Weighted clusters for the spin-1/2 Heisenberg model on a five-coordinated tetragonal net, J = (1, 1, 1)

Spins 1/2 sit on an infinite five-coordinated tetragonal net. Its 3D cell has four sites (A1 to A4), and A3(1,0,0) is A3 shifted by (1,0,0) cells. Each cell's ten bonds form three symmetry classes:
class 1, J₁ = 1: A1–A2, A1–A4, A2–A3, A3–A4 (making squares)
class 2, J₂ = 1: A1–A3(1,0,0), A2–A4(0,1,0) (making dimers)
class 3, J₃ = 1: A1–A2(0,0,−1), A1–A4(−1,0,−1), A2–A3(0,1,1), A3–A4(−1,−1,−1) (making squares)
H = Σ J Sᵢ·Sⱼ counts each bond once, with ħ = 1. Bound the ground-state energy per site, e.

Bounds are rounded outwards (lower ones down, upper ones up). Unless stated otherwise, gaps and percentages come from the printed numbers.

Let c₁, c₂, c₃ be the means of ⟨S·S⟩ over each class. Then e = c₁ + 0.5 c₂ + c₃. Adding angular momenta shows 2c₁ + c₂ + 2c₃ ≥ −7/4 on a five-arm star (A1, A2, A4, A2(0,0,−1), A3(1,0,0), A4(−1,0,−1)). Multiplying by 0.5 gives e ≥ −0.8750.

Any state bounds e from above. These repeat a unit along the given cell vectors, perhaps with commuting or disjoint gates on top, so that interval arithmetic can evaluate them on the infinite lattice.
optimized unit | repeated by | e ≤
16 unentangled spins | (1,1,2) (1,0,0) (0,2,0) | −0.4355
16 spins with 40 commuting gates exp(−iθSᶻSᶻ), one a bond, in local axes | (1,1,2) (1,0,0) (0,2,0) | −0.5737
one 15-site and one 9-site cluster | (2,1,0) (1,1,2) (1,−1,0) | −0.5263
one 16-site cluster joined by four 4-site gates | (1,1,2) (1,0,0) (0,2,0) | −0.5716

For Anderson's cluster bound, spread one cell's total couplings, 4 for c₁, 2 for c₂ and 4 for c₃, over the matching terms in a cluster, to make an operator W. Averaged over its symmetry copies, ⟨W⟩ = 4e in the ground state, so e ≥ λ/4 for its lowest eigenvalue λ. The weights can be tuned, and other terms added with weights that cancel over equivalent places, since neither changes that average. These are five of 46 clusters tried with tuned weights, each the best trade-off of bound and simplicity in its size range, except IV, picked as a weaker contrast:
I, a class-2 bond with two of its eight neighbours and two further sites: A1, A3(1,0,0), A4, A2(1,0,0), A1(1,0,1), A3(1,1,1)
II, a class-2 bond with four of its eight neighbours and two further sites: A1, A3(1,0,0), A4, A2(1,0,0), A2(0,0,−1), A4(0,−1,−1), A1(1,0,1), A3(1,1,1)
III, A1 with its five neighbours and five further sites: A1, A2, A4, A4(−1,0,−1), A2(0,0,−1), A3(1,0,0), A3, A3(0,1,0), A4(0,1,0), A3(0,0,−1), A1(−1,0,−1)
IV, a class-3 square with eight of its twelve neighbours: A1, A2(0,0,−1), A3(0,1,0), A4(−1,0,−1), A2, A3(0,0,−1), A4(0,1,0), A1(−1,0,−1), A4, A1(0,0,−1), A2(0,1,0), A3(−1,0,−1)
V, a class-3 bond with its eight neighbours and three further sites: A1, A2(0,0,−1), A4(−1,0,−1), A3(0,1,0), A3(0,0,−1), A1(0,0,−1), A2, A3(1,0,0), A4, A4(0,1,−1), A4(0,1,0), A3, A1(−1,0,−1)

The table has certified lower bounds on e, with the number of free weights in brackets. The gap is from a row's best bound to the best trial state's energy, relative to that energy's magnitude, 0.5737.
cluster | sites | bonds by class | equal weights | tuned weights | added pair terms | added four-site terms | gap | seconds
I | 6 | 2+1+4 | −0.9341 | −0.9341 (1) | −0.9247 (2) | −0.9247 (3) | 61% | <0.1
II | 8 | 2+1+6 | −0.9314 | −0.9098 (2) | −0.8883 (3) | −0.8883 (4) | 55% | 0.1
III | 11 | 7+3+4 | −0.9221 | −0.8040 (11) | −0.7458 (28) | not run | 30% | 1
IV | 12 | 8+2+4 | −0.9900 | −0.9123 (1) | none free | none free | 59% | 0.3
V | 13 | 8+4+4 | −0.8860 | −0.7923 (13) | −0.7410 (46) | not run | 29% | 6
On V, tuned weights close 30% of the gap from −0.8860 and added pair terms 16%. The 11 sites of III beat the 12 of IV by 0.1665.

Number the sites of V from 1 to 13. Each row's terms share its weight evenly.
for | terms | equal weight | mean in a ground state of that W | tuned weight
c₁ | 1–7 | 0.5 | −0.121 | 0.93
c₁ | 1–9 | 0.5 | −0.182 | 0.51
c₁ | 2–5 | 0.5 | −0.061 | 0.91
c₁ | 2–6 | 0.5 | −0.320 | 0.49
c₁ | 3–13 | 0.5 | −0.055 | 0.54
c₁ | 4–11 | 0.5 | −0.011 | 0.54
c₁ | 7–12 | 0.5 | −0.265 | 0.04
c₁ | 9–12 | 0.5 | −0.638 | 0.04
c₂ | 1–8 | 0.5 | −0.386 | 0.57
c₂ | 2–10 | 0.5 | −0.320 | 0.57
c₂ | 5–13 | 0.5 | −0.735 | 0.41
c₂ | 7–11 | 0.5 | −0.656 | 0.45
c₃ | 1–2 | 1 | −0.369 | 1.47
c₃ | 1–3 | 1 | −0.375 | 1.02
c₃ | 2–4 | 1 | −0.378 | 1.01
c₃ | 3–4 | 1 | −0.545 | 0.5
Equal weights let c₁ be −0.638 on 9–12 but −0.011 on the equivalent 4–11. Tuning gives these two terms the weights 0.040 and 0.54, and both means become −0.297 in a mixture of the tuned W's lowest states. For total Sᶻ = 1/2, 3/2, 5/2, 7/2, 9/2, W's lowest levels are −3.1699, −3.1412, −3.0568, −2.7061, −2.1295, and no other sector goes below the least of them. With these rounded weights, interval Cholesky factorization proves W ≥ −3.1700, so e ≥ −0.7925. The table's −0.7923 comes from a separate certificate, with the weights tuned to seven decimals.

That optimum still tells apart operators that the lattice makes equivalent. Added terms equalize the sets (a), (b) and (c) in turn, each the best of up to four tried, using eleven of the 33 further free weights.
set | added terms | mean just before its turn | weight
(a) | S·S on 1–11 | 0.021 | −0.079
(a) | S·S on 2–13 | 0.021 | −0.165
(a) | S·S on 3–5 | −0.033 | −0.278
(a) | S·S on 4–7 | −0.031 | −0.395
(a) | S·S on 6–10 | 0.250 | 0.472
(a) | S·S on 8–9 | 0.247 | 0.445
(b) | S·S on 1–5 | 0.113 | 0.303
(b) | S·S on 2–11 | 0.074 | −0.239
(b) | S·S on 3–7 | 0.122 | 0.234
(b) | S·S on 4–13 | 0.030 | −0.298
(c) | S·S on 5–7 | −0.109 | 0.005
(c) | S·S on 5–11 | −0.139 | −0.029
(c) | S·S on 7–13 | −0.045 | 0.038
(c) | S·S on 11–13 | −0.165 | −0.014
The 16 earlier weights are now 0.993, 0.911, 1.044, 0.947, 0.041, 0.028, 0.01, 0.026, 0.883, 0.939, 0.095, 0.083, 1.983, 0.944, 1.007, 0.066. With this rounding, W ≥ −2.9723, so e ≥ −0.7431, a gain of 0.0494. With unrounded weights, the three steps bring 89%, 10% and 1% of the gain. The table's −0.7410 comes from a separate certificate, with all 46 free weights tuned to seven decimals.

The best lower bound is the table's entry for V with added pair terms, whose certificate isn't printed. So −0.7410 ≤ e ≤ −0.5737, which is 0.1382 to 0.3055 below the unentangled state's −0.4355. Diagonalizing 16 sites with periods (1,1,2) (1,0,0) (0,2,0) gives an uncertified −0.6660.
uncertified mean | optimum of cluster V | best trial state | difference × coefficient in e
c₁ | −0.2709 | −0.1367 | 0.1342
c₂ | −0.2717 | −0.2694 | 0.0012
c₃ | −0.3341 | −0.3024 | 0.0317
The last column adds up to 0.1671, which differs from cluster V's gap of 0.1673 owing to rounding.

Retuning cluster V, without added terms, at other values of J₃ gives these bounds, beside its uncertified means:
J₃ | e ≥ | c₁ | c₂ | c₃
0.25 | −0.6254 | −0.41 | −0.40 | −0.09
0.5 | −0.6586 | −0.39 | −0.36 | −0.18
0.75 | −0.7164 | −0.34 | −0.34 | −0.27
1.25 | −0.8816 | −0.26 | −0.30 | −0.38
1.5 | −0.9798 | −0.23 | −0.28 | −0.41
2 | −1.1908 | −0.20 | −0.25 | −0.44
Used as a trial state at another J₃, the original ground state has energy e + (c₃)(J₃ − 1), which can't be below that row's bound. Since e ≤ −0.5737, J₃ = 2 gives c₃ ≥ (−1.1908 + 0.5737)/1 ≥ −0.618 and J₃ = 0.25 gives c₃ ≤ (−0.6254 + 0.5737)/(−0.75) ≤ 0.069.